Which solvable potential comes closest to a soft-core van der Waals well in two dimensions?

In the continuum in two dimensions, H = −∇² + V(r) (ħ = 1, mass ½), with V(r) = −4/(1 + r⁶). With n radial nodes, bound the level (n = 0, m = 0) by pointwise comparison with solvable potentials. Errors, in brackets, are relative to the binding energy.

Bounds are rounded outwards (lower ones down, upper ones up). Errors and the gap come from the printed numbers.

Let U be V plus the centrifugal term. If U − W ≥ c everywhere, min–max puts each level above c plus W's level, and U − W ≤ c puts it below. Each c is proved in interval arithmetic, for rounded parameters. Only some of the forms tried are listed. On each side the last is the best, leaving aside any that barely improves on a simpler one. Errors are measured from the middle of the node count's interval.

For n = 0, m = 0, U = −4/(1 + r⁶) − 0.25/r², and a validated node count gives −1.581 < E < −1.580.
- The Pöschl–Teller form, W = α²s(s − 1)/sinh²(αr) − α²b(b + 1) sech²(αr), has the level −α²(b − s − 2n)² if b > s + 2n. With α = 0.86, s = 0.5 and b = 2.17: W = −0.1849/sinh²(0.86r) − 5.08763444 sech²(0.86r) and U − W ≥ −0.025, tightest at r ≈ 0.71 and 5.4. Adding −(0.86·1.67)² ≈ −2.063 gives E ≥ −2.09 (32%).
- The oscillator form, W = s(s − 1)/r² + b²r², has the level b(4n + 2s + 1). With s = 0.5 and b = 1.45: W = −0.25/r² + 2.1025r² and U − W ≤ −3.982, tightest at r ≈ 0 and 1.1. Adding 1.45·2 ≈ 2.900 gives E ≤ −1.08 (32%).
- From above, the search found no gain from moving s away from 0.5 in the oscillator form.
The gap is 64%. This is how far the two best curves lie from U:
r | 0.13 | 0.36 | 0.75 | 1.3 | 2.1
probability inside r | 2% | 15% | 50% | 85% | 98%
Pöschl–Teller, below | 0.99 | 0.60 | 0.02 | 1.07 | 0.46
oscillator, above | 0.05 | 0.28 | 0.60 | 0.26 | 5.34